Bottom of the lowest band, from local energies, in a base-centred orthorhombic lattice with space group Aea2

A particle in the infinite continuum has H = −∇² + V, where

V = −8 C₁ − 12 C₂ + 10 C₃
C₁ = cos x cos y cos z
C₂ = cos x cos y sin z
C₃ = sin 2x sin y cos z

The coordinates are the phases bᵢ·r of the conventional cell's reciprocal basis, so ∇² = ∂x² + 1.5∂y² + 2∂z², with energies in units of ħ²b₁²/2m. Reciprocal vectors G = (h, j, l) have integer entries with j + l even, and |G|² = h² + 1.5j² + 2l². Bound the least energy E₀, which is measured from V's mean.

Bounds are rounded outwards (lower ones down, upper ones up). Percentages come from the printed numbers.

Term by term V ≥ −(8×1 + 12×1 + 10×1) = −30, and subdividing the cell proves V ≥ v = −14.5. To improve on E₀ ≥ −14.5, write H = (∇ + ∇S)†·(∇ + ∇S) + ε, with S real and periodic. Here ε = V + ∇²S − |∇S|² is the local energy of exp(−S). The first term is nonnegative and annihilates exp(−S), so min ε ≤ E₀ ≤ max ε (Barta).

Build S from C₁, C₂ and C₃. Each symmetrized wave C below has −∇²C = tC, so its coefficient in ∇Cᵢ·∇Cⱼ is that in CᵢCⱼ times (tᵢ + tⱼ − t)/2.

wave | t | size at most
C₁ | 4.5 | 1
C₂ | 4.5 | 1
C₃ | 7.5 | 1
C₄ = cos 2x | 4 | 1
C₅ = cos 2y | 6 | 1
C₆ = sin x sin 2y | 7 | 1
C₇ = cos 2z | 8 | 1
C₈ = sin 2z | 8 | 1
C₉ = cos 2x cos 2y | 10 | 1
C₁₀ = cos 2x cos 2z | 12 | 1
C₁₁ = cos 2x sin 2z | 12 | 1
C₁₂ = cos 2y cos 2z | 14 | 1
C₁₃ = cos 2y sin 2z | 14 | 1
C₁₄ = sin 3x sin 2y | 15 | 1
C₁₅ = sin x sin 2y cos 2z | 15 | 1
C₁₆ = sin x sin 2y sin 2z | 15 | 1
C₁₇ = cos 4x | 16 | 1
C₁₈ = cos 2x cos 2y cos 2z | 18 | 1
C₁₉ = cos 2x cos 2y sin 2z | 18 | 1
C₂₀ = cos 4x cos 2y | 22 | 1
C₂₁ = sin 3x sin 2y cos 2z | 23 | 1
C₂₂ = sin 3x sin 2y sin 2z | 23 | 1
C₂₃ = cos 4x cos 2z | 24 | 1
C₂₄ = cos 4x cos 2y cos 2z | 30 | 1

C₁² = 1/8 + (1/8) C₄ + (1/8) C₅ + (1/8) C₇ + (1/8) C₉ + (1/8) C₁₀ + (1/8) C₁₂ + (1/8) C₁₈, so |∇C₁|² = 9/16 + (5/16) C₄ + (3/16) C₅ + (1/16) C₇ − (1/16) C₉ − (3/16) C₁₀ − (5/16) C₁₂ − (9/16) C₁₈
C₁C₂ = (1/8) C₈ + (1/8) C₁₁ + (1/8) C₁₃ + (1/8) C₁₉, so ∇C₁·∇C₂ = (1/16) C₈ − (3/16) C₁₁ − (5/16) C₁₃ − (9/16) C₁₉
C₁C₃ = (1/8) C₆ + (1/8) C₁₄ + (1/8) C₁₅ + (1/8) C₂₁, so ∇C₁·∇C₃ = (5/16) C₆ − (3/16) C₁₄ − (3/16) C₁₅ − (11/16) C₂₁
C₂² = 1/8 + (1/8) C₄ + (1/8) C₅ − (1/8) C₇ + (1/8) C₉ − (1/8) C₁₀ − (1/8) C₁₂ − (1/8) C₁₈, so |∇C₂|² = 9/16 + (5/16) C₄ + (3/16) C₅ − (1/16) C₇ − (1/16) C₉ + (3/16) C₁₀ + (5/16) C₁₂ + (9/16) C₁₈
C₂C₃ = (1/8) C₁₆ + (1/8) C₂₂, so ∇C₂·∇C₃ = −(3/16) C₁₆ − (11/16) C₂₂
C₃² = 1/8 − (1/8) C₅ + (1/8) C₇ − (1/8) C₁₂ − (1/8) C₁₇ + (1/8) C₂₀ − (1/8) C₂₃ + (1/8) C₂₄, so |∇C₃|² = 15/16 − (9/16) C₅ + (7/16) C₇ − (1/16) C₁₂ + (1/16) C₁₇ − (7/16) C₂₀ + (9/16) C₂₃ − (15/16) C₂₄

For S = s₁C₁ + s₂C₂ + s₃C₃, ε has mean −0.5625 s₁² − 0.5625 s₂² − 0.9375 s₃², and its terms include C₁ times −8 − 4.5 s₁, C₂ times −12 − 4.5 s₂ and C₃ times 10 − 7.5 s₃.

The coefficients −16/9, −8/3 and 4/3 would make ∇²S cancel V. Tuned for a term-by-term estimate, S = −0.75 C₁ − 0.75 C₂ + 0.61 C₃ gives
ε = −0.98165625 − 4.625 C₁ − 8.625 C₂ + 5.425 C₃ − 0.3515625 C₄ − 0.00163125 C₅ + 0.2859375 C₆ − 0.16279375 C₇ − 0.0703125 C₈ + 0.0703125 C₉ + 0.2109375 C₁₁ + 0.02325625 C₁₂ + 0.3515625 C₁₃ − 0.1715625 C₁₄ − 0.1715625 C₁₅ − 0.1715625 C₁₆ − 0.02325625 C₁₇ + 0.6328125 C₁₉ + 0.16279375 C₂₀ − 0.6290625 C₂₁ − 0.6290625 C₂₂ − 0.20930625 C₂₃ + 0.34884375 C₂₄.
The waves add up to at most 23.354 in size, so E₀ ≥ −24.34, which is no better than v.

Tuned for the true minimum, S = −0.88 C₁ − 1.3 C₂ + 0.67 C₃ gives
ε = −1.80706875 − 4.04 C₁ − 6.15 C₂ + 4.975 C₃ − 0.770125 C₄ − 0.20956875 C₅ + 0.3685 C₆ − 0.13916875 C₇ − 0.143 C₈ + 0.154025 C₉ − 0.171675 C₁₀ + 0.429 C₁₁ − 0.25806875 C₁₂ + 0.715 C₁₃ − 0.2211 C₁₄ − 0.2211 C₁₅ − 0.326625 C₁₆ − 0.02805625 C₁₇ − 0.515025 C₁₈ + 1.287 C₁₉ + 0.19639375 C₂₀ − 0.8107 C₂₁ − 1.197625 C₂₂ − 0.25250625 C₂₃ + 0.42084375 C₂₄.
At (0, 0, π/2), ε ≈ −7.70, and subdivision proves −7.75 ≤ ε ≤ 7.4 everywhere.

Since min ε is concave in S, it can be maximized numerically, and then proved by subdivision. The listed waves join S in order of their terms' sizes in the last ε above. The shortfall is measured from the upper end of −6.012 ≤ E₀ ≤ −6.011, which Ritz's method and a Schur complement give in 480 fully symmetric functions (the ground state is positive, so it has that symmetry).

waves in S | rounded coefficients of C₁, C₂, C₃ | E₀ ≥ | relative shortfall | time
C₁, C₂ and C₃ | −0.89, −1.3, 0.67 | −7.67 | 28% | 0.3 s
+ C₁₉, C₂₂ | −1.1, −1.5, 0.64 | −7.28 | 21% | 1.1 s
+ C₄, C₁₃, C₂₁ | −1.1, −1.5, 0.89 | −6.95 | 16% | 3.1 s
+ C₆, C₁₁, C₁₆, C₁₈, C₂₄ | −1.2, −1.7, 0.79 | −6.73 | 12% | 0.6 s
+ C₅, C₇, C₈, C₉, C₁₀, C₁₂, C₁₄, C₁₅, C₁₇, C₂₀, C₂₃ | −1.2, −1.7, 0.85 | −6.47 | 7.6% | 0.8 s
+ 24 more from the previous row's ε | −1.3, −1.9, 0.88 | −6.24 | 3.8% | 1.8 s

Add one wave to C₁, C₂ and C₃ and optimize again, for six of the 21 others. C₄ with a rounded coefficient of −0.088 gives E₀ ≥ −7.35 (removing 19% of the shortfall), C₁₃ with 0.053 gives −7.31 (22%) and C₁₉ with 0.068 gives −7.30 (22%). C₁₈, C₂₁ and C₂₂ each remove little or nothing.

Second-order perturbation theory gives −8²×(1/8)/4.5 − 12²×(1/8)/4.5 − 10²×(1/8)/7.5 ≈ −7.444, which is provably too low, by about 24% of |E₀|.